A hexagon in the magnetic field B = 0.5

The vertices are (0, 0), (5, 0), (7, 2), (7, 6), (1, 7) and (0, 5). Bound the lowest eigenvalue λ₁ of the continuum (−i∇ − A)², with curl A = B and hard walls.

Bounds, including that on |A|, are rounded outwards (lower ones down, upper ones up). Percentages come from the printed bounds.

The flux is 0.5×43/2π = 3.42 quanta. Take A = B(−0.6y + 2, 0.4x − 1.1).

corner | A/B | squared
(0, 0) | (2, −1.1) | 5.21
(5, 0) | (2, 0.9) | 4.81
(7, 2) | (0.8, 1.7) | 3.53
(7, 6) | (−1.6, 1.7) | 5.45
(1, 7) | (−2.2, −0.7) | 5.33
(0, 5) | (−1, −1.1) | 2.21

So |A| ≤ 2.34B, and by the triangle inequality no √λₙ moves faster than 2.34 per unit of B. If the bound so carried for level n exceeds Ritz value n − 1, Lehmann–Goerisch restores tight lower bounds below n. Each step thus spends at least one level. At B = 0, where Lehmann–Goerisch starts the chain from Liu's bound on a higher level, 0.44617 ≤ λ₁ ≤ 0.44619. Each row carries one bound to the next field, checks it against the Ritz value below it, and encloses λ₁ there.

at the old B | new B | carried bound | Ritz | λ₁
λ₂₃ ≥ 8.174 | 0.005 | (√8.174 − 0.0117)² ≥ 8.107 | λ₂₂ ≤ 7.795 | 0.4461 to 0.4462
λ₂₁ ≥ 7.512 | 0.01 | (√7.512 − 0.0117)² ≥ 7.448 | λ₂₀ ≤ 7.357 | 0.4462 to 0.4463
λ₁₉ ≥ 6.866 | 0.015 | (√6.866 − 0.0117)² ≥ 6.804 | λ₁₈ ≤ 6.583 | 0.4463 to 0.4464
λ₁₈ ≥ 6.529 | 0.045 | (√6.529 − 0.0702)² ≥ 6.175 | λ₁₇ ≤ 6.017 | 0.4476 to 0.4477
λ₁₆ ≥ 5.823 | 0.055 | (√5.823 − 0.0234)² ≥ 5.710 | λ₁₅ ≤ 5.585 | 0.4483 to 0.4484
λ₁₅ ≥ 5.537 | 0.06 | (√5.537 − 0.0117)² ≥ 5.482 | λ₁₄ ≤ 5.376 | 0.4487 to 0.4488
λ₁₄ ≥ 5.346 | 0.095 | (√5.346 − 0.0819)² ≥ 4.973 | λ₁₃ ≤ 4.898 | 0.4525 to 0.4526
λ₁₃ ≥ 4.875 | 0.115 | (√4.875 − 0.0468)² ≥ 4.670 | λ₁₂ ≤ 4.593 | 0.4554 to 0.4555
λ₁₂ ≥ 4.569 | 0.17 | (√4.569 − 0.1287)² ≥ 4.035 | λ₁₁ ≤ 3.979 | 0.4664 to 0.4665
λ₁₁ ≥ 3.969 | 0.18 | (√3.969 − 0.0234)² ≥ 3.876 | λ₁₀ ≤ 3.816 | 0.4688 to 0.4689
λ₁₀ ≥ 3.802 | 0.19 | (√3.802 − 0.0234)² ≥ 3.711 | λ₉ ≤ 3.680 | 0.4714 to 0.4715
λ₉ ≥ 3.655 | 0.23 | (√3.655 − 0.0936)² ≥ 3.305 | λ₈ ≤ 3.254 | 0.4830 to 0.4831
λ₈ ≥ 3.243 | 0.29 | (√3.243 − 0.1404)² ≥ 2.757 | λ₇ ≤ 2.706 | 0.5043 to 0.5044
λ₇ ≥ 2.702 | 0.32 | (√2.702 − 0.0702)² ≥ 2.476 | λ₆ ≤ 2.445 | 0.5167 to 0.5168
λ₆ ≥ 2.438 | 0.355 | (√2.438 − 0.0819)² ≥ 2.188 | λ₅ ≤ 2.162 | 0.5325 to 0.5326
λ₅ ≥ 2.155 | 0.42 | (√2.155 − 0.1521)² ≥ 1.731 | λ₄ ≤ 1.716 | 0.5656 to 0.5657
λ₄ ≥ 1.712 | 0.48 | (√1.712 − 0.1404)² ≥ 1.364 | λ₃ ≤ 1.344 | 0.6003 to 0.6004
λ₃ ≥ 1.340 | 0.5 | (√1.340 − 0.0468)² ≥ 1.233 | λ₂ ≤ 0.8892 | 0.612682 to 0.612697

After 18 steps with 446 quintic functions (5.1 s), 0.612682 ≤ λ₁ ≤ 0.612697, a width of 0.0090% of the magnetic shift, which is about 0.612697 − 0.44617 = 0.166527. Also 0.8890 ≤ λ₂ ≤ 0.8892. The Landau bound λ₁ ≥ B reaches 82% of λ₁, and the diamagnetic bound, which is the field-free 0.44617, reaches 73%. Uncertified, the field-free state has the position covariance C ≈ [1.52, 0.03; 0.03, 1.36], so its shift B² det C/tr C ≈ 0.179 in the best linear gauge is 1.07 times the true one.